When does the tail 1/r⁶ + 4/r⁷ outside a hard core first bind in two dimensions, |m| = 1? Pointwise and averaged bounds

Take H = −∇² − g v(r) (ħ = 1, mass ½) in the continuum in two dimensions, with v(r) = 1/r⁶ + 4/r⁷ outside a hard core at r = 1, where the wavefunction vanishes. Bound states with |m| = 1 appear at g = g₁, g₂, …. Write the radial function at zero energy as f/r, and bound g₁ by iterating from f₀ = 1 − 1/r. Compare the start 1 − 1/r², and the case of |m| = 2.

Bounds are rounded outwards (lower ones down, upper ones up), and Temple's parameter ρ is rounded down. Errors and gaps come from the printed numbers.

Let h = Gf be the bounded solution of −h″ + h′/r = v f with h(1) = 0. G has a positive kernel and eigenvalues 1/gⱼ, so g₁ lies between the extremes of f/Gf for any positive f (Collatz–Wielandt). Put fₙ₊₁ = Gfₙ.

v f₀ = 1/r⁶ + 3/r⁷ − 4/r⁸
f₁ = 37/840 − 1/(24r⁴) − 3/(35r⁵) + 1/(12r⁶)
f₀/f₁ has an interior minimum just above 9.55 at r ≈ 1.2, and has its maximum 1/(37/840) = 840/37 ≈ 22.703 at r = ∞.
v f₁ = 37/(840r⁶) + 37/(210r⁷) − 1/(24r¹⁰) − 53/(210r¹¹) − 109/(420r¹²) + 1/(3r¹³)
f₂ = 2401943/605404800 − 37/(20160r⁴) − 37/(7350r⁵) + 1/(1920r⁸) + 53/(20790r⁹) + 109/(50400r¹⁰) − 1/(429r¹¹)
f₁/f₂ has an interior minimum just above 10.11 at r ≈ 1.04, and has its maximum (37/840)/(2401943/605404800) = 26666640/2401943 ≈ 11.102 at r = ∞. Then f₃ and f₄ are found in the same way, but not written out.

G is symmetric, so aᵢ₊ⱼ = ∫₁^∞ v fᵢ fⱼ dr/r depends only on i + j, and each aₖ/aₖ₊₁ is a Rayleigh quotient above g₁.
a₀ = 1/6 + 2/7 − 7/8 + 4/9 = 11/504 ≈ 0.02182540
a₁ = 37/5040 + 37/1960 − 37/1680 − 1/240 − 59/3080 − 1/1680 + 83/1820 − 1/42 = 5227/2522520 ≈ 0.002072134, a₀/a₁ = 55055/5227 ≈ 10.53281
a₂ ≈ 0.0001989563, a₁/a₂ ≈ 10.41502
a₃ ≈ 0.00001914348, a₂/a₃ ≈ 10.39290
a₄ ≈ 1.842827×10⁻⁶, a₃/a₄ ≈ 10.38810

Temple's inequality needs a number ρ ≤ g₂. Here Tr G = ∫₁^∞ r v (1 − 1/r²) dr/2 = 131/840 ≈ 0.15595, so g₁ ≤ a₁/a₂ ≤ 10.42 gives g₂ ≥ 1/(131/840 − 1/10.42) ≥ 16.6. With ρ = 16.6, g₁ ≥ (ρaₖ₊₁ − aₖ)/(ρaₖ₊₂ − aₖ₊₁) if the numerator is positive, and k = 0 gives about 0.0125720/0.00123054. The row for fₙ gives the extremes of fₙ₋₁/fₙ, and then Temple's lower and Rayleigh's upper bound from the unrounded moments up to a₂ₙ, each pair with its relative gap.

iterate | least ratio | greatest | gap/g₁ | Temple | Rayleigh | gap/g₁
f₁ | 9.55 | 22.8 | 128% | 10.21 | 10.416 | 2.0%
f₂ | 10.11 | 11.11 | 9.6% | 10.3800 | 10.3882 | 0.079%
f₃ | 10.299 | 10.52 | 2.1% | 10.38629 | 10.386731 | 0.0042%
f₄ | 10.363 | 10.414 | 0.49% | 10.386626 | 10.3866521 | 0.00025%

A validated node count gives 10.38664712 < g₁ < 10.38664713, and g₂ ≈ 42.79. Measured from the middle of that interval, the last step divided the least ratio's error by 3.7 and Rayleigh's by 17. Knowing g₂ ≥ 42.7 would raise Temple's bound at f₂ to 10.386560, and cut its error from 0.064% to 0.00084%.

Starting instead from f₀ = 1 − 1/r²:
v f₀ = 1/r⁶ + 4/r⁷ − 1/r⁸ − 4/r⁹
f₁ = 361/5040 − 1/(24r⁴) − 4/(35r⁵) + 1/(48r⁶) + 4/(63r⁷)
f₀/f₁ has an interior minimum just above 10.02 at r ≈ 1.3, and has its maximum 1/(361/5040) = 5040/361 ≈ 13.961 at r = ∞.
v f₁ = 361/(5040r⁶) + 361/(1260r⁷) − 1/(24r¹⁰) − 59/(210r¹¹) − 733/(1680r¹²) + 37/(252r¹³) + 16/(63r¹⁴)
f₂ = 369529/55036800 − 361/(120960r⁴) − 361/(44100r⁵) + 1/(1920r⁸) + 59/(20790r⁹) + 733/(201600r¹⁰) − 37/(36036r¹¹) − 2/(1323r¹²)
f₁/f₂ has an interior minimum just above 10.321 at r ≈ 1.2, and has its maximum (361/5040)/(369529/55036800) = 3942120/369529 ≈ 10.668 at r = ∞.
a₀ = 1/6 + 4/7 − 1/4 − 8/9 + 1/10 + 4/11 = 871/13860 ≈ 0.06284271
a₁ = 2192321/363242880 ≈ 0.006035414, a₀/a₁ = 22827168/2192321 ≈ 10.41233
a₂ ≈ 0.00058085797, a₁/a₂ ≈ 10.39052
So a₁/a₂ gives g₁ ≤ 10.3906, an error of 0.038% instead of 0.28%, and f₁/f₂ lies between 10.321 and 10.67, a gap of 3.4% instead of 9.6%.

For |m| = 2, the radial function is f/r², −h″ + 3h′/r = v f with h(1) = 0, and aᵢ₊ⱼ = ∫₁^∞ v fᵢ fⱼ dr/r³. From f₀ = 1 − 1/r:
v f₀ = 1/r⁶ + 3/r⁷ − 4/r⁸
f₁ = 1/32 − 1/(32r⁴) − 1/(15r⁵) + 1/(15r⁶)
f₀/f₁ has an interior minimum just above 14.19 at r ≈ 1.2, and has its maximum 1/(1/32) = 32 at r = ∞.
v f₁ = 1/(32r⁶) + 1/(8r⁷) − 1/(32r¹⁰) − 23/(120r¹¹) − 1/(5r¹²) + 4/(15r¹³)
f₂ = 684361/345945600 − 1/(1024r⁴) − 1/(360r⁵) + 1/(3072r⁸) + 23/(14040r⁹) + 1/(700r¹⁰) − 4/(2475r¹¹)
f₁/f₂ has an interior minimum just above 14.68 at r ≈ 1.2, and has its maximum (1/32)/(684361/345945600) = 10810800/684361 ≈ 15.797 at r = ∞.
a₀ = 1/8 + 2/9 − 7/10 + 4/11 = 43/3960 ≈ 0.01085859
a₁ = 1/256 + 1/96 − 1/80 − 1/384 − 77/6240 − 1/1680 + 7/225 − 1/60 = 3817/5241600 ≈ 0.0007282128, a₀/a₁ = 626080/41987 ≈ 14.91128
a₂ ≈ 0.00004903648, a₁/a₂ ≈ 14.85043
a₃ ≈ 3.304488×10⁻⁶, a₂/a₃ ≈ 14.83936
a₄ ≈ 2.227200×10⁻⁷, a₃/a₄ ≈ 14.83696
Tr G² = 63487/12579840 ≈ 0.0050467 and g₁ ≤ a₁/a₂ ≤ 14.86 allow ρ = 43.9. Temple's quotient at f₂ is about 0.0000960305/(6.47292×10⁻⁶), so the moments give 14.83573 ≤ g₁ ≤ 14.83696, while f₁/f₂ lies between 14.68 and 15.80. These gaps are 0.0083% and 7.5% of the node count's g₁ ≈ 14.836.